One qubit and two modes with tilted and transverse coupling

With Pauli matrices X, Y, Z and untruncated oscillators a and b, in units of a's quantum,
H = 0.25Z + a†a + b†b + (0.6X + 0.3Z)(a + a†) + 0.5X(b + b†).
Bound the ground energy E from below, by sums of squares and by constraints on the ground state's moments.

Bounds are rounded outwards (lower ones down, upper ones up). Gaps and percentages come from the printed numbers, unless stated otherwise.

H is real. A Ritz state with up to 10 quanta gives E ≤ −0.80042651, which is S ≈ 0.550 below the uncoupled level at −0.250. Dropping the squares A†A with A = 0.6X + 0.3Z + a and A†A with A = 0.5X + b leaves −0.7 + 0.25Z, so E ≥ −0.9500, a gap of 0.27 S.

Any other squares A†A may be dropped too, if what remains acts on the qubit alone. Letting A combine a, a†, b, b† and qubit operators of the same symmetry gives −0.8500, closing 67% of that gap. Further terms in A, the best pair first, with the runners-up in brackets:
Za and Za†: −0.8322, 79% closed (in their place, the pair with Zb would reach about −0.8327 and that with Xa −0.8336).
iYa and iYa†: −0.8141, 91% closed (in their place, the pair with Xb would reach about −0.8187 and that with iYb −0.8212).
Zb and Zb†: −0.8099, 94% closed (in their place, the pair with Xa would reach about −0.8125 and that with iYb −0.8125).
iYb and iYb†: −0.8069, 96% closed (in their place, the pair with Xa would reach about −0.8077 and that with Xb −0.8094).

Pruned and rounded, such a certificate is H = R + Σ Qᵢⱼvᵢ†vⱼ, with Q positive semidefinite and given by its lower triangle:
v = (1, X, iY, Z, b, b†, iYa, iYa†, Za, Za†),
Q = [0.02; −0.029, 0.322; 0.049, −0.092, 0.176; 0.033, −0.109, 0.007, 0.232; 0.014, 0.453, −0.035, 0.047, 0.977; −0.014, 0.047, −0.035, −0.047, 0, 0.023; 0.052, −0.177, 0.009, 0.332, −0.017, −0.048, 0.546; 0.006, −0.055, 0.019, 0.029, −0.048, −0.017, 0.021, 0.02; 0.057, −0.003, 0.205, −0.069, 0.025, 0.003, −0.022, −0.028, 0.403; 0.011, −0.049, 0.034, 0.041, −0.003, −0.025, 0.028, 0.022, −0.021, 0.031].
Expanding reproduces H's terms with oscillators, for example:
Xa: 0.205 + 0.034 + 0.332 + 0.029 = 0.6
Za: 0.057 + 0.011 + 0.177 + 0.055 = 0.3
Xb: 0.453 + 0.047 = 0.5
a†a: 0.546 + 0.02 + 0.403 + 0.031 = 1
b†b: 0.977 + 0.023 = 1
a: 0.009 + 0.019 − 0.069 + 0.041 = 0
b: 0.014 − 0.014 = 0
iYa: 0.052 − 0.006 + 0.003 − 0.049 = 0
iYb: 0.035 − 0.035 = 0
Zb: 0.047 − 0.047 = 0
What remains is R = −0.824, so E ≥ −0.824. This short version closes 84% of the first gap.

Allowing every A that is linear in the oscillators is the same as minimizing ⟨H⟩ over moments of degree 2 with all ⟨A†A⟩ ≥ 0, and gives −0.8069. An eigenstate also has ⟨[H, O]⟩ = 0, which that optimum violates. Of the most violated cases, these four gain most, with shares from unrounded bounds:
[H, Za] = −0.3 − 0.6iY − Za − 1.2i(Ya² + Ya†a) − i(Yab + Yb†a) has the mean 0.027. Imposed alone, it closes 3.4% of what is left.
[H, Zb] = −0.5iY − Zb − 1.2i(Yab + Ya†b) − i(Yb² + Yb†b) has the mean 0.020. Imposed alone, it closes 1.8% of what is left.
[H, Xa] = −0.6 + 0.3iY − Xa + 0.5iYa + 0.6i(Ya² + Ya†a) has the mean 0.014. Imposed alone, it closes 1.8% of what is left.
[H, iYb] = −0.5Z + 0.5Xb − iYb + 0.6(Xab + Xa†b) − 1.2(Zab + Za†b) − Zb² − Zb†b has the mean 0.022. Imposed alone, it closes 1.1% of what is left.
A ground state has ⟨O†[H, O]⟩ ≥ 0 as well, since O cannot lower its energy. The cases that limit the fourth moments are
O = a²: ⟨1.2Xa†²a + 0.6Za†²a + 2a†²a²⟩ ≤ 0.
O = ab: ⟨0.5Xa†b†a + 0.6Xa†b†b + 0.3Za†b†b + 2a†b†ab⟩ ≤ 0.
O = b²: ⟨Xb†²b + 2b†²b²⟩ ≤ 0.

In the table O runs over the products whose commutator fits the degree, and ⟨Oᵢ†[H, Oⱼ]⟩ is a positive matrix.
constraints | moments | lower bound | gap/S | time
degree 2: squares | 32 | −0.8069 | 0.012 | 10 ms
and [H, O] | 32 | −0.8047 | 0.0078 | 10 ms
and O†[H, O] | 32 | −0.8047 | 0.0078 | 20 ms
degree 4: squares alone | 145 | −0.8069 | 0.012 | 90 ms
and O†[H, O] for O = a², ab, b² | 145 | −0.80066 | 4.2e-4 | 50 ms
and [H, O] | 145 | −0.80056 | 2.4e-4 | 60 ms
and O†[H, O] | 145 | −0.80042683 | 5.8e-7 | 0.1 s
Squares of degree 4 alone gain nothing, as their quartic terms cannot cancel. The solver's residuals are bounded with the ground state's ‖aᵏψ‖ ≤ 0.9ᵏ and ‖bᵏψ‖ ≤ 0.5ᵏ, which follow from taking those powers for O. Maximizing ⟨H⟩ under the last row's constraints gives E ≤ −0.8004166 with no trial state.

With ⟨H⟩ held below the Ritz bound, the sixth row encloses these moments of the equal mixture of ground states:
moment | first row's optimum (uncertified) | proved
⟨Z⟩ | −0.578 | [−0.5741, −0.5730]
⟨Xa⟩ | −0.544 | [−0.5357, −0.5349]
⟨Za⟩ | −0.287 | [−0.294, −0.291]
⟨Xb⟩ | −0.400 | [−0.3894, −0.3892]
⟨a²⟩ | 0.413 | [0.4084, 0.4093]
⟨a†a⟩ | 0.387 | [0.381, 0.383]
⟨b†b⟩ | 0.176 | [0.1678, 0.1681]